The hyperfine ground state of a metal ion with 22 nuclei

A spin 1, S₁, has H = Σ A S₁·I (model values, MHz) with 1 × ⁵¹V (I = 7/2, A = 60), 6 × ¹⁹F (I = 1/2, A = 30), 1 × ¹⁴N (I = 1, A = 24), 1 × ³¹P (I = 1/2, A = 8), 2 × ³¹P (I = 1/2, A = 6), 6 × ¹⁹F (I = 1/2, A = 3), 1 × ¹H (I = 1/2, A = 1) and 4 × ³¹P (I = 1/2, A = −12). Bound the lowest energy E₀.

Bounds are rounded outwards (lower ones down, upper ones up), term by term in the sums for δ. Errors come from the printed bounds.

E₀ is at least the sum of the minima of H's parts, and for spins a ≤ b a dot product lies between −a(b+1) and ab. Nucleus by nucleus, E₀ ≥ −60×1×(7/2 + 1) − 6×30×(1/2)×(1 + 1) − 24×1×(1 + 1) − 8×(1/2)×(1 + 1) − 2×6×(1/2)×(1 + 1) − 6×3×(1/2)×(1 + 1) − 1×(1/2)×(1 + 1) − 4×12×1×(1/2) = −561.

Call the groups' total spins S₂ to S₉. A star of bonds has no sign problem, so by Perron–Frobenius the ground state has each at its largest size, K = 7/2 for S₂, 6×1/2 = 3 for S₃, 1 for S₄, 1/2 for S₅, 2×1/2 = 1 for S₆, 6×1/2 = 3 for S₇, 1/2 for S₈ and 4×1/2 = 2 for S₉. Lieb–Mattis gives its total spin, S = |7/2 + 3 + 1 + 1/2 + 1 + 3 + 1/2 − 2 − 1| = 19/2. The collinear state gives E₀ ≤ −1×(60×7/2 + 30×3 + 24×1 + 8×1/2 + 6×1 + 3×3 + 1×1/2 + 12×2) = −367.5, and group by group E₀ ≥ −60×1×(7/2 + 1) − 30×1×(3 + 1) − 24×1×(1 + 1) − 8×(1/2)×(1 + 1) − 6×1×(1 + 1) − 3×1×(3 + 1) − 1×(1/2)×(1 + 1) − 12×1×2 = −495.

Slice the couplings into nested layers, each with one coupling to a sum of spins S(…):
  30 S₁·S₂ ≥ −30×1×(7/2 + 1) = −135
  6 S₁·S(2,3) ≥ −6×1×(13/2 + 1) = −45
  16 S₁·S(2,3,4) ≥ −16×1×(15/2 + 1) = −136
  2 S₁·S(2,3,4,5) ≥ −2×1×(8 + 1) = −18
  3 S₁·S(2…6) ≥ −3×1×(9 + 1) = −30
  2 S₁·S(2…7) ≥ −2×1×(12 + 1) = −26
  S₁·S(2…8) ≥ −1×1×(25/2 + 1) = −13.5
  −12 S₁·S₉ ≥ −12×1×2 = −24
So E₀ ≥ −427.5.

The negative couplings give at least −24, and the positive ones can be treated better. Split S₁ into 2 spins 1/2, and minimize each alone. For spin 1/2 and A > 0 the ground state has every group up and the central spin down, mixed with single flip-flops. Its energy is −ΣAK/2 − δ, where the secular equation reads δ = Σ A²K/(2ΣAK + 2δ − A). Here 2ΣAK = 687 and A²K = 60²×7/2 = 12600, 30²×3 = 2700, 24²×1 = 576, 8²×1/2 = 32, 6²×1 = 36, 3²×3 = 27, 1²×1/2 = 0.5. The right side falls with δ, so upper and lower bounds alternate, starting from half the largest A:
  δ ≤ 30 gives δ ≥ 12600/687 + 2700/717 + 576/723 + 32/739 + 36/741 + 27/744 + 0.5/746 ≥ 18.34 + 3.76 + 0.79 + 0.04 + 0.04 + 0.03 + 0.0006 = 23.0006
  δ ≥ 23.0006 gives δ ≤ 12600/673.0012 + 2700/703.0012 + 576/709.0012 + 32/725.0012 + 36/727.0012 + 27/730.0012 + 0.5/732.0012 ≤ 18.73 + 3.85 + 0.82 + 0.05 + 0.05 + 0.04 + 0.0007 = 23.5407
  δ ≤ 23.5407 gives δ ≥ 12600/674.0814 + 2700/704.0814 + 576/710.0814 + 32/726.0814 + 36/728.0814 + 27/731.0814 + 0.5/733.0814 ≥ 18.692 + 3.834 + 0.811 + 0.044 + 0.049 + 0.036 + 0.0006 = 23.4666
  δ ≥ 23.4666 gives δ ≤ 12600/673.9332 + 2700/703.9332 + 576/709.9332 + 32/725.9332 + 36/727.9332 + 27/730.9332 + 0.5/732.9332 ≤ 18.697 + 3.836 + 0.812 + 0.045 + 0.05 + 0.037 + 0.0007 = 23.4777
So E₀ ≥ −24 − 2×(687/4 + 23.4777) = −414.4554.

From above, couple spins of sizes a and b to c (a ⊗ b → c), step by step. In a coupled state Sᵢ acts as gᵢS(X) (projection theorem), with g = 1 at first. Joining X to Y adds the energy G times the product S(X)·S(Y), where G = Σ A gᵢgⱼ over the bonds between them:
  Align S(2,3,4) to 15/2: g = 2/15 for spin 1, 2/5 for spin 3 and 7/15 for spin 7/2.
  Align S(6,7,8) to 9/2: g = 1/9 for spin 1/2, 2/9 for spin 1 and 2/3 for spin 3.
  S₁ with S(2,3,4), 1 ⊗ 15/2 → 13/2: product (48.75 − 2 − 63.75)/2 = −8.5, G = 60×(7/15) + 30×(2/5) + 24×(2/15) = 43.2, energy −367.2; g scales by (2 − 8.5)/48.75 = −2/15 and 17/15.
  S(1,2,3,4) with S₅, 13/2 ⊗ 1/2 → 7: product (56 − 48.75 − 0.75)/2 = 3.25, G = 8×(−2/15) = −16/15, energy −52/15; g scales by (48.75 + 3.25)/56 = 13/14 and 1/14.
  S(1…5) with S₉, 7 ⊗ 2 → 5: product (30 − 56 − 6)/2 = −16, G = −12×(−13/105) = 52/35, energy −832/35; g scales by (56 − 16)/30 = 4/3 and −1/3.
  S(1…5,9) with S(6,7,8), 5 ⊗ 9/2 → 19/2: product (99.75 − 30 − 24.75)/2 = 22.5, G = 6×(−52/315)×(2/9) + 3×(−52/315)×(2/3) + 1×(−52/315)×(1/9) = −1612/2835, energy −806/63.
So E₀ ≤ −367.2 − 52/15 − 832/35 − 806/63 < −407.23, with S = 19/2.

Diagonalizing 1611 states certifies −413.25 ≤ E₀ ≤ −413.24 MHz. Measured from the upper end, and relative to the 45.74 that it gains below the collinear state, the errors are 323% for nuclei, 179% for groups, 31% for layers, 2.7% for δ and 13% for the coupled state. At total Sᶻ = 19/2, ⟨Sᶻ⟩ ≈ −0.841 for S₁, 3.271 for S₂, 2.887 for S₃, 0.968 for S₄, 0.494 for S₅, 0.992 for S₆, 2.991 for S₇, 0.500 for S₈ and −1.761 for S₉, which add up to it apart from rounding.